Three bosons on a ring with two barriers

Three bosons (ħ = m = 1) move in the continuum on a ring of circumference 10, with −5 ≤ x ≤ 5, in the potential v(x) = 2χ[−1.25, −0.75] + 2χ[0.5, 1.5], where χ is 1 on its interval and 0 elsewhere. They have the Gaussian repulsion w(r) = 4 exp(−r²) along the chord r = (10/π)|sin(πΔx/10)|. E is the lowest level without flux. What does a flux Φ of half a quantum do?

Bounds, including those on one-particle levels, are rounded outwards (lower ones down, upper ones up). Gaps come from the printed numbers.

The lowest one-particle levels are:
Φ | orbital | free wavenumber | energy to first order in v | certified at least
0 | 1 | 0 | 0 + 0.300 | 0.069
0 | 2, 3 | ±(1/5)π | 0.197 + 0.300 ± 0.122 | 0.283, 0.568
0 | 4, 5 | ±(2/5)π | 0.790 + 0.300 ± 0.201 | 0.942, 1.143
½ | 1, 2 | ±(1/10)π | 0.049 + 0.300 ± 0.246 | 0.071, 0.272
Dropping w gives E ≥ 3 × 0.069 = 0.207.

A preliminary trial state gives E ≤ 1.26. Bazley's inequality w ≥ P[P(w + c)⁻¹P]⁻¹P − c holds for any projection P and shift c > 0. If P keeps the orbital products with energy under the cutoff 1.26 + 3c, all others stay at or above 1.26, and a finite matrix gives the bound. Projected singly, the pairs in the orbitals (1,1,1), even or odd under exchange, would trade means for harmonic means:
pair | number | ⟨w⟩ | 1/⟨1/(w + 0.2)⟩ − 0.2
(1,1) even | 3 | 1.222 | 0.243
First order is about 0.207 + 3 × 1.222 ≈ 3.873. The cutoff 1.86 keeps 19 states and gives 1.156. The best trial state's main configurations in the first eight orbitals have these uncertified weights.
orbitals | energy | in that matrix's lowest state | in the best trial state
(1,1,3) | 2 × 0.069 + 0.568 = 0.706 | 0.3809 | 0.3202
(1,1,1) | 3 × 0.069 = 0.207 | 0.2599 | 0.1721
(1,2,2) | 0.069 + 2 × 0.283 = 0.635 | 0.1419 | 0.1213
(2,2,4) | 2 × 0.283 + 0.942 = 1.508 | 0.0513 | 0.0848
(1,1,4) | 2 × 0.069 + 0.942 = 1.080 | 0.0585 | 0.0628
(3,3,3) | 3 × 0.568 = 1.704 | 0.0376 | 0.0487
(2,3,5) | 0.283 + 0.568 + 1.143 = 1.994 | left out | 0.0334
all others | – | 0.0699 | 0.1567

Rayleigh–Ritz gives upper bounds, and gaps are relative to w's effect, 1.05.
c | cutoff | states | lower | upper | gap | time
0.2 | 1.86 | 19 | 1.15 | 1.53 | 36% | 20 ms
0.7 | 3.36 | 50 | 1.244 | 1.257 | 1.2% | 20 ms
2 | 7.26 | 166 | 1.2515 | 1.2540 | 0.24% | 40 ms
5 | 16.26 | 572 | 1.25300 | 1.25319 | 0.018% | 0.12 s
10 | 31.26 | 1524 | 1.25304 | 1.25317 | 0.012% | 1.2 s
At the fixed cutoff 16.26, c = 0.25 gives 1.25261, c = 2.5 gives 1.25295, c = 5 gives 1.25300 and c = 5.5 gives only the omitted states' 16.26 − 3 × 5.5 = −0.24. Altogether 1.25304 ≤ E ≤ 1.25317.

The same method encloses the other state.
state | bound without w | main orbitals and weight | lower | upper | minus E
lowest level at Φ = ½ | 0.213 | (1,1,3), 20% | 1.32016 | 1.32028 | [0.06699, 0.06724]
The flux raises the ground state by between 0.06699 and 0.06724.

Other repulsions give:
w | ground state at Φ = 0 | at Φ = ½ | shift
0.4 exp(−r²) | [0.50039, 0.50043] | [0.51430, 0.51433] | [0.01387, 0.01394]
exp(−r²) | [0.77047, 0.77054] | [0.79823, 0.79828] | [0.02769, 0.02781]
2 exp(−r²) | [1.02465, 1.02477] | [1.07466, 1.07475] | [0.04989, 0.05010]
6 exp(−r²) | [1.37133, 1.37154] | [1.43616, 1.43637] | [0.06462, 0.06504]